Five electrons on a sphere around a monopole

Five electrons move on a continuous sphere of radius R = 1 bohr, pierced evenly by three flux quanta (all Landau levels, no Zeeman term). In units of R and ħ²/mR², and with kinetic momenta π, H = Σ½πᵢ² + ΣV over ten pairs, with V = 1/r along the chord r. E is the lowest level with S = 1/2, L = 3/2.

Bounds are rounded outwards (lower ones down, upper ones up). Gaps come from the printed numbers.

Shells l = 3/2, 5/2, 7/2, 9/2, … have energies 0.75, 3.25, 6.75, 11.25, … This symmetry first occurs in the configuration (3/2)⁵, and has 1, 6, 16, 5, 20, 29, 13, … multiplets at kinetic energies 3.75, 6.25, 8.75, 9.75, 11.25, 12.25, 13.75, … So r ≤ 2 gives E ≥ 3.75 + 10 × 0.5 = 8.75.

In Legendre polynomials 1/r = ΣPₖ and r = 4/3 − (4/5)P₁ − (4/21)P₂ − (4/45)P₃ − … By exchange symmetry and angular momentum J, that state and the first of some other symmetries have these numbers of pairs.
pair | J | ⟨1/r⟩ = ⟨P₀⟩ + ⟨P₁⟩ + … | ⟨r⟩ | S = 1/2, L = 3/2 | S = 3/2, L = 3/2 | S = 1/2, L = 1/2 | S = 1/2, L = 5/2
(3/2)², antisymmetric | 0 | 1 − 3/5 + 1/5 − 1/35 = 4/7 | 16/9 | 2 | 5/4 | 3/4 | 3/4
(3/2)², antisymmetric | 2 | 1 − 3/25 − 3/25 − 1/175 = 132/175 | 2288/1575 | 4 | 25/4 | 21/4 | 21/4
(3/2)², symmetric | 1 | 1 − 11/25 + 1/25 + 3/175 = 108/175 | 176/105 | 6/5 | 3/4 | 9/4 | 29/20
(3/2)², symmetric | 3 | 1 + 9/25 + 1/25 + 1/1225 = 1716/1225 | 2288/2205 | 14/5 | 7/4 | 7/4 | 51/20
For S = 1/2, L = 3/2, first order is 3.75 + 1 × (1.1429 + 3.0171 + 0.7406 + 3.9223), so E ≤ 12.573. Bazley's V ≥ Π(ΠV⁻¹Π)⁻¹Π, with Π projecting on this configuration, puts 1/⟨r⟩ for ⟨1/r⟩, giving 3.75 + 1 × (1.1250 + 2.7535 + 0.7159 + 2.6984) ≈ 11.043, but the untouched levels start at 6.25, so only that much is proved.

Projecting V + c on all products under a kinetic cut leaves the others above cut − 10c. For example 1/(V + 0.5) ≈ 0.773 − 0.318P₁ − 0.137P₂ − 0.0748P₃ − … Against Rayleigh–Ritz there, relative to the Coulomb shift 8.40:
cut | multiplets | c | lower | upper | gap | time
8.75 | 7 | 0 | 8.750 | 12.382 | 43% | 70 ms
11.25 | 28 | 0 | 11.250 | 12.233 | 12% | 0.21 s
14.75 | 92 | 0.2 | 11.814 | 12.177 | 4.3% | 0.68 s
17.25 | 195 | 0.5 | 11.888 | 12.151 | 3.1% | 2.1 s
At the last cut c = 0 would give 11.853. Altogether 11.888 ≤ E ≤ 12.151. In the trial state's main configurations, the projected (and trial) state has weight 0.948 (0.912) in (3/2)⁵, 0.035 (0.056) in (3/2)⁴(5/2), 0.013 (0.021) in (3/2)³(5/2)², 0.002 (0.005) in (3/2)³(5/2)(7/2) and 0.002 (0.004) in (3/2)⁴(7/2), and its pairs average P₁ ≈ −0.145 (−0.148), P₂ ≈ −0.023 (−0.035) and P₃ ≈ −0.008 (−0.012).

The same method encloses those other symmetries' lowest levels.
symmetry | first in | first order | lowest level | against E
S = 3/2, L = 3/2 | (3/2)⁵ | 3.75 + 1 × (0.7143 + 4.7143 + 0.4629 + 2.4514) ≈ 12.093 | [11.60, 11.80] | 0.088 to 0.551 below
S = 1/2, L = 1/2 | (3/2)⁵ | 3.75 + 1 × (0.4286 + 3.9600 + 1.3886 + 2.4514) ≈ 11.979 | [11.46, 11.69] | 0.198 to 0.691 below
S = 1/2, L = 5/2 | (3/2)⁵ | 3.75 + 1 × (0.4286 + 3.9600 + 0.8949 + 3.5721) ≈ 12.606 | [11.84, 12.19] | order undecided